An expectation value from energy bounds for a quadratic-plus-quartic potential in three dimensions

(a) A particle in three dimensions has H = −∇² + V with V = 2r⁴ + 4r² (ħ²/2m = 1). E₀ is its lowest energy. Enclose ⟨r⟩₀, the average in the eigenstate of energy E₀.
(b) As in (a), with V = 4r⁴ + 4r².

Bounds are rounded outwards (lower ones down, upper ones up). Gaps and percentages come from the rounded numbers as printed.

(a) The ground state has no node, so work among radial states. Here ∇²ψ = ψ″ + 2ψ′/r, with weight r².

If H + λO ≥ e, then E₀ + λ⟨O⟩₀ ≥ e. With an upper bound on E₀, each sign of λ bounds ⟨O⟩₀ from one side. Here O = r. Take ψ = (1 + 3r²/5)φ with φ = e^(−7r²/4), so that ψ′/φ = −21r³/10 − 23r/10. Averaging over the normalized φ², ⟨rⁿ⁺²⟩/⟨rⁿ⟩ = (n + 3)/7, so ⟨r²⟩ = 3/7, ⟨r⁴⟩ = 15/49, ⟨r⁶⟩ = 15/49 and ⟨r⁸⟩ = 135/343. Then
  norm = ⟨9r⁴/25 + 6r²/5 + 1⟩ = 27/245 + 18/35 + 1 = 398/245
  kinetic = ⟨441r⁶/100 + 483r⁴/50 + 529r²/100⟩ = 27/20 + 207/70 + 1587/700 = 2301/350
  potential = ⟨18r⁸/25 + 96r⁶/25 + 34r⁴/5 + 4r²⟩ = 486/1715 + 288/245 + 102/49 + 12/7 = 9012/1715
and E₀ ≤ (2301/350 + 9012/1715)/(398/245) < 7.282. That decimal is used below.

For real W(r), integrating ‖ψ′ + Wψ‖² by parts gives H = A†A + U, with A = d/dr + W and U = V + div W − W², where div W = W′ + 2W/r (it is enough to treat ψ that vanish near r = 0). As A†A ≥ 0, H ≥ inf U, and a number lies under U if the difference can be written with no negative term.

With λ = 4, V becomes 2r⁴ + 4r² + 4r. For W = 3r + 1/(75r),
  div W = 9 + 1/(75r²) and W² = 9r² + 2/25 + 1/(5625r²)
  U = 2r⁴ − 5r² + 4r + 223/25 + 74/(5625r²)
  r²(U − 487/50) = 2r⁶ − 5r⁴ + 4r³ − 41r²/50 + 74/5625 = (r − 4/5)²[(r − 1/4)²(2r² + 259r/75 + 74/225) + 56r³/75 + 2531r²/28800] + 239r⁴/9600 + 43r³/9000 ≥ 0
so H + 4O ≥ 487/50 = 9.74. Hence ⟨O⟩₀ ≥ (487/50 − 7.282)/4 = 1229/2000 > 0.614.

With λ = −2, V becomes 2r⁴ + 4r² − 2r. For W = 7r²/12 + 23r/12,
  div W = 7r/3 + 23/4 and W² = 49r⁴/144 + 161r³/72 + 529r²/144
  U = 239r⁴/144 − 161r³/72 + 47r²/144 + r/3 + 23/4
  U − 287/50 = r(r − 5/6)²(239r/144 + 229/432) + (11/192)(r − 1/3)² + 53r/15552 + 157/43200 ≥ 0
so H − 2O ≥ 287/50 = 5.74. Hence ⟨O⟩₀ ≤ (287/50 − 7.282)/(−2) = 771/1000 = 0.771.

So 0.614 ≤ ⟨r⟩₀ ≤ 0.771, a gap of 56% of the observable's standard deviation (0.280). Numerically (uncertified) ⟨r⟩₀ ≈ 0.6855. On the same scale the lower bound misses it by 26%, and the upper by 31%.

(b) Take ψ = (1 + 4r²/5)φ with φ = e^(−21r²/10), so that ψ′/φ = −84r³/25 − 13r/5. Averaging over the normalized φ², ⟨rⁿ⁺²⟩/⟨rⁿ⟩ = 5(n + 3)/42, so ⟨r²⟩ = 5/14, ⟨r⁴⟩ = 125/588, ⟨r⁶⟩ = 625/3528 and ⟨r⁸⟩ = 3125/16464. Then
  norm = ⟨16r⁴/25 + 8r²/5 + 1⟩ = 20/147 + 4/7 + 1 = 251/147
  kinetic = ⟨7056r⁶/625 + 2184r⁴/125 + 169r²/25⟩ = 2 + 26/7 + 169/70 = 569/70
  potential = ⟨64r⁸/25 + 224r⁶/25 + 52r⁴/5 + 4r²⟩ = 500/1029 + 100/63 + 325/147 + 10/7 = 17635/3087
and E₀ ≤ (569/70 + 17635/3087)/(251/147) < 8.107. That decimal is used below.

With λ = 5, V becomes 4r⁴ + 4r² + 5r. For W = 13r²/20 + 14r/5 + 7/40,
  div W = 13r/5 + 42/5 + 7/(20r) and W² = 169r⁴/400 + 91r³/25 + 3227r²/400 + 49r/50 + 49/1600
  U = 1431r⁴/400 − 91r³/25 − 1627r²/400 + 331r/50 + 13391/1600 + 7/(20r)
  r(U − 166/15) = 1431r⁵/400 − 91r⁴/25 − 1627r³/400 + 331r²/50 − 12947r/4800 + 7/20 = (r − 5/6)²[(r − 1/3)²(1431r/400 + 212317/57600) + (11767/11520)(r − 187/615)²] + 139r²/4000 + 157r/34560 ≥ 0
so H + 5O ≥ 166/15 > 11.066. Hence ⟨O⟩₀ ≥ (166/15 − 8.107)/5 = 8879/15000 > 0.591.

With λ = −5, V becomes 4r⁴ + 4r² − 5r. For W = 31r²/25 + 39r/25,
  div W = 124r/25 + 117/25 and W² = 961r⁴/625 + 2418r³/625 + 1521r²/625
  U = 1539r⁴/625 − 2418r³/625 + 979r²/625 − r/25 + 117/25
  U − 14/3 = (1539/625)r²(r − 403/513)² + (3/100)(r − 2/3)² + 287r²/17100 ≥ 0
so H − 5O ≥ 14/3 > 4.666. Hence ⟨O⟩₀ ≤ (14/3 − 8.107)/(−5) = 10321/15000 < 0.689.

So 0.591 ≤ ⟨r⟩₀ ≤ 0.689, a gap of 38% of the observable's standard deviation (0.258). Numerically (uncertified) ⟨r⟩₀ ≈ 0.6387. On the same scale the lower bound misses it by 18%, and the upper by 19%.